Density-matrix bounds for the thiocyanate ion (NCS⁻) as the C–S bond stretches, (8e, 8o)

The model geometry is linear, with these bond lengths in Å: C–S 1.66; C–N 1.18. From there C–S is set to r = 1.4, 1.66, 2, 2.4, 2.8, 3.3 and 4.2 Å, the pieces moving rigidly. At each point H is the Coulomb Hamiltonian of 8 electrons in the 8 natural orbitals of a ¹A₁ CASSCF/def2-SVP solution, with 11 inner orbitals (7 a₁, 2 b₁, 2 b₂) kept full. This finite model is defined by its integrals in double precision, and its lower bounds say nothing about the continuum.

Orbitals at 1.66 Å (C2v labels; main atomic weights):
1 (a₁): σ(C–S, C–N); C 2s 41%, S 3p 38%
2 (a₁): σ(C–N); N 2p 46%, C 2p 38%
3 (b₁), 4 (b₂): π(C–N); N 2p 59%, C 2p 40%
5 (b₁), 6 (b₂): π*(C–N); C 2p 52%, N 2p 40%
7 (a₁): σ*(C–S, C–N); C 2s 48%, S 3p 18%, N 2p 17%
8 (a₁): σ*(C–S, C–N); C 2p 40%, S 3p 28%

E(r) is H's lowest singlet eigenvalue, in millihartree (mEh) from −489.678 hartree. The correlation energy will mean its depth below the restricted Hartree–Fock solution of H that is reached from Φ, the closed-shell determinant of these orbitals with most weight in that state. How do the lower bounds hold up along this path, and do MP2 or coupled cluster fall below them?

Energy bounds are rounded outwards (lower ones down, upper ones up), and MP2, CCSD and CCSD(T) energies towards E. The bounds' gaps, and the percentages that follow, come from the printed numbers.

⟨H⟩ is linear in the one- and two-electron density matrices (the moments), so its minimum under conditions that every state obeys is a lower bound, here certified in interval arithmetic. The minimizing moments are called the optimum. With annihilators a, occupations n = a†a and their total N, ⟨B†B⟩ ≥ 0 for any linear combination B of monomials aa (D), a†a† (Q) or a†a (G). For aaa (T1) or a†aa (T2), the three-electron terms cancel in ⟨B†B + BB†⟩ ≥ 0. The moments are spin-invariant, and obey the sum rules ⟨X(N − 8)⟩ = ⟨XS_z⟩ = 0 for X = 1 or a†a.

Full CI gives the trial state Ψ (¹A₁), which is numerically exact, so the gaps below are the lower bounds' own slack.
r | natural occupations | weight of Φ | correlation energy | E ≤
1.4 Å | 1.99 1.98 1.95 1.95 0.05 0.05 0.02 0.01 | 0.94 | 121 | −47.721
1.66 Å | 1.98 1.98 1.95 1.95 0.06 0.06 0.02 0.01 | 0.93 | 134 | −134.743
2 Å | 1.98 1.96 1.94 1.94 0.06 0.06 0.04 0.02 | 0.91 | 149 | −115.218
2.4 Å | 1.98 1.94 1.94 1.92 0.08 0.06 0.06 0.02 | 0.89 | 158 | −67.810
2.8 Å | 1.98 1.94 1.94 1.90 0.09 0.07 0.07 0.02 | 0.89 | 160 | −28.995
3.3 Å | 1.98 1.94 1.94 1.92 0.08 0.06 0.06 0.02 | 0.89 | 154 | 5.303
4.2 Å | 1.98 1.97 1.94 1.94 0.06 0.06 0.02 0.02 | 0.93 | 136 | 34.676

Lower bounds, with each gap as a share of the correlation energy:
r | DQ | DQG | DQG+T1 | DQG+T1+T2
1.4 Å | −659 (505%) | −56.91 (7.6%) | −51.46 (3.1%) | −48.339 (0.51%)
1.66 Å | −848 (532%) | −147.11 (9.2%) | −139.35 (3.4%) | −135.499 (0.56%)
2 Å | −944 (556%) | −131.22 (11%) | −120.91 (3.8%) | −116.177 (0.64%)
2.4 Å | −958 (563%) | −86.72 (12%) | −74.36 (4.1%) | −68.922 (0.70%)
2.8 Å | −943 (571%) | −49.4 (13%) | −35.87 (4.3%) | −30.158 (0.73%)
3.3 Å | −907 (592%) | −15.2 (13%) | −1.35 (4.3%) | 4.197 (0.72%)
4.2 Å | −761 (585%) | 21.63 (9.6%) | 29.47 (3.8%) | 33.876 (0.59%)
mean seconds | 0.08 | 0.1 | 0.4 | 2.0

Next is the DQG optimum, uncertified. An eigenvalue is the least value of a condition's mean square over B with coefficients of norm 1 (– if above −10⁻⁵).
r | DQG gap | largest difference from Ψ's occupations | T1 eigenvalue | T2 eigenvalue | gap closed by T1
1.4 Å | 9.189 | 0.0058 | −0.0043 | −0.0056 | 59%
1.66 Å | 12.367 | 0.0075 | −0.0066 | −0.0090 | 63%
2 Å | 16.002 | 0.010 | −0.0096 | −0.013 | 64%
2.4 Å | 18.91 | 0.014 | −0.012 | −0.017 | 65%
2.8 Å | 20.405 | 0.017 | −0.013 | −0.019 | 66%
3.3 Å | 20.503 | 0.019 | −0.013 | −0.020 | 68%
4.2 Å | 13.046 | 0.0096 | −0.0081 | −0.012 | 60%

At 1.66 Å, Ψ has the leading weights |22220000⟩ 0.929, |22111100⟩ 0.017, |22022000⟩ 0.013 (digits are occupations of that point's natural orbitals, in order). The DQG optimum violates T1, for example on orbitals 1 [σ(C–S, C–N)], 3 [π(C–N)], 5 [π*(C–N)] and 7, 8 [σ*(C–S, C–N)]. Take B₁ = a₈↑a₇↑a₃↓ and B₂ = a₈↑a₅↑a₁↓ (braces are anticommutators).
rounded mean of | Ψ | DQG
{B₁†, B₁} = n₃↓n₇↑n₈↑ + (1−n₃↓)(1−n₇↑)(1−n₈↑) = 1 − n₃↓ − n₇↑ − n₈↑ + n₃↓n₇↑ + n₃↓n₈↑ + n₇↑n₈↑ | 0.0241 | 0.0278
{B₂†, B₂} = n₁↓n₅↑n₈↑ + (1−n₁↓)(1−n₅↑)(1−n₈↑) | 0.0047 | 0.0000
{B₁†, B₂} = [n₈↑ + (1−n₈↑)]a†₃↓a†₇↑a₅↑a₁↓ = a†₃↓a†₇↑a₅↑a₁↓ | −0.0042 | −0.0069
In the last column B₂ has a mean square of about zero, which by Cauchy–Schwarz leaves no room for such a cross term. For B = B₁ + 3B₂, ⟨B†B + BB†⟩ = 0.0278 + 9×0.0000 − 6×0.0069 = −0.0136, against 0.0412 in Ψ. Alone, this 2×2 block gives E ≥ −147.08, closing 0.2% of the gap.

That optimum also violates T2, for example on orbitals 1 [σ(C–S, C–N)], 3, 4 [π(C–N)] and 5, 6 [π*(C–N)]. Take B₁ = a†₁↓a₆↑a₅↑, B₂ = a†₃↓a₄↑a₁↑ and B₃ = a†₁↓a₄↑a₃↑, with {B₁†, B₂} = 0.
rounded mean of | Ψ | DQG
{B₁†, B₁} = (1−n₁↓)n₅↑n₆↑ + n₁↓(1−n₅↑)(1−n₆↑) = n₁↓ − n₁↓n₅↑ − n₁↓n₆↑ + n₅↑n₆↑ | 0.9424 | 0.9456
{B₂†, B₂} = n₁↑(1−n₃↓)n₄↑ + (1−n₁↑)n₃↓(1−n₄↑) | 0.0186 | 0.0201
{B₃†, B₃} = (1−n₁↓)n₃↑n₄↑ + n₁↓(1−n₃↑)(1−n₄↑) | 0.0094 | 0.0023
{B₁†, B₃} = [(1−n₁↓) + n₁↓]a†₅↑a†₆↑a₄↑a₃↑ = a†₅↑a†₆↑a₄↑a₃↑ | −0.0483 | −0.0528
{B₂†, B₃} = −[n₄↑ + (1−n₄↑)]a†₁↑a†₁↓a₃↓a₃↑ = −a†₁↑a†₁↓a₃↓a₃↑ | −0.0029 | −0.0060
For B = B₁ + 3B₂ + 12B₃, the last column gives ⟨B†B + BB†⟩ = 0.9456 + 9×0.0201 + 144×0.0023 − 24×0.0528 − 72×0.0060 = −0.2415, against 1.0954 in Ψ. Alone, this 3×3 block gives E ≥ −147.08, closing 0.2% of the gap.

At 3.3 Å, where the DQG gap is largest in mEh, Ψ has the leading weights |22220000⟩ 0.894, |22202000⟩ 0.030, |21120110⟩ 0.017. The DQG optimum violates T1, for example on orbitals 4 [σ(C–S)] and 5 [σ*(C–S)]. For B = a₅↓a₅↑a₄↑, {B†, B} = n₄↑n₅↑n₅↓ + (1−n₄↑)(1−n₅↑)(1−n₅↓) = 1 − n₄↑ − n₅↑ − n₅↓ + n₄↑n₅↑ + n₄↑n₅↓ + n₅↑n₅↓ has the mean 0.003 in Ψ, but −0.002 in that optimum. Alone, this inequality gives E ≥ −15.0, closing 1.0% of the gap.

That optimum also violates T2, for example on orbitals 2 [π(C–N)], 4 [σ(C–S)], 5 [σ*(C–S)] and 6 [π*(C–N)]. Take B₁ = a†₆↓a₅↓a₅↑ and B₂ = a†₂↓a₅↑a₄↓.
rounded mean of | Ψ | DQG
{B₁†, B₁} = n₅↑n₅↓(1−n₆↓) + (1−n₅↑)(1−n₅↓)n₆↓ = n₆↓ + n₅↑n₅↓ − n₅↑n₆↓ − n₅↓n₆↓ | 0.060 | 0.057
{B₂†, B₂} = (1−n₂↓)n₄↓n₅↑ + n₂↓(1−n₄↓)(1−n₅↑) | 0.007 | 0.001
{B₁†, B₂} = −[n₅↑ + (1−n₅↑)]a†₂↓a†₅↓a₆↓a₄↓ = −a†₂↓a†₅↓a₆↓a₄↓ | −0.013 | −0.017
In the last column the cross term's size exceeds the Cauchy–Schwarz limit √(0.057×0.001) = 0.008. For B = B₁ + 3B₂, ⟨B†B + BB†⟩ = 0.057 + 9×0.001 − 6×0.017 = −0.036, against 0.045 in Ψ. Alone, this 2×2 block gains next to nothing.

At 4.2 Å, Ψ has the leading weights |22220000⟩ 0.926, |22111100⟩ 0.017, |22022000⟩ 0.013. The DQG optimum violates T2, for example on orbitals 2 [σ on C], 3 [π(C–N)], 5 [π*(C–N)] and 7 [partly outer σ]. Take B₁ = a†₇↓a₅↓a₂↑ and B₂ = a†₂↓a₃↓a₂↑.
rounded mean of | Ψ | DQG
{B₁†, B₁} = n₂↑n₅↓(1−n₇↓) + (1−n₂↑)(1−n₅↓)n₇↓ = n₇↓ + n₂↑n₅↓ − n₂↑n₇↓ − n₅↓n₇↓ | 0.0312 | 0.0341
{B₂†, B₂} = n₂↑(1−n₂↓)n₃↓ + (1−n₂↑)n₂↓(1−n₃↓) | 0.0042 | 0.0016
{B₁†, B₂} = [n₂↑ + (1−n₂↑)]a†₂↓a†₅↓a₇↓a₃↓ = a†₂↓a†₅↓a₇↓a₃↓ | −0.0091 | −0.0117
In the last column the cross term's size exceeds the Cauchy–Schwarz limit √(0.0341×0.0016) = 0.0074. For B = B₁ + 3B₂, ⟨B†B + BB†⟩ = 0.0341 + 9×0.0016 − 6×0.0117 = −0.0217, against 0.0144 in Ψ. Alone, this 2×2 block, the better of two tried, gives E ≥ 21.72, closing 0.7% of the gap.

MP2, CCSD (iterated from the CISD amplitudes) and CCSD(T) are floating-point values for the same H, on the restricted Hartree–Fock solution that Φ relaxes to.
r | HOMO–LUMO gap (hartree) | MP2 | CCSD | CCSD(T)
1.4 Å | 0.84 | −43.3 | −46.37 | −46.65
1.66 Å | 0.84 | −128.6 | −133.07 | −133.49
2 Å | 0.74 | −106.2 | −113.1 | −113.76
2.4 Å | 0.59 | −56.0 | −65.1 | −66.28
2.8 Å | 0.53 | −16.7 | −25.8 | −27.49
3.3 Å | 0.52 | 14.7 | 8.5 | 6.80
4.2 Å | 0.82 | 38.2 | 36.9 | 36.04
All the values shown lie above the upper bounds, and so above E.

One point's lower bound and another's upper bound enclose E(4.2 Å) − E(1.66 Å), which the trial energies put at 169.419.
conditions | at least | at most | width over that
DQG | 21.63 − (−134.743) = 156.373 | 34.676 − (−147.11) = 181.786 | 15%
DQG+T1 | 29.47 − (−134.743) = 164.213 | 34.676 − (−139.35) = 174.026 | 5.8%
DQG+T1+T2 | 33.876 − (−134.743) = 168.619 | 34.676 − (−135.499) = 170.175 | 0.92%
DQG proves that 1.66 Å is the lowest of these points in this orbital space, whereas DQ cannot rule out 1.4 Å, 2 Å, 2.4 Å, 2.8 Å, 3.3 Å or 4.2 Å.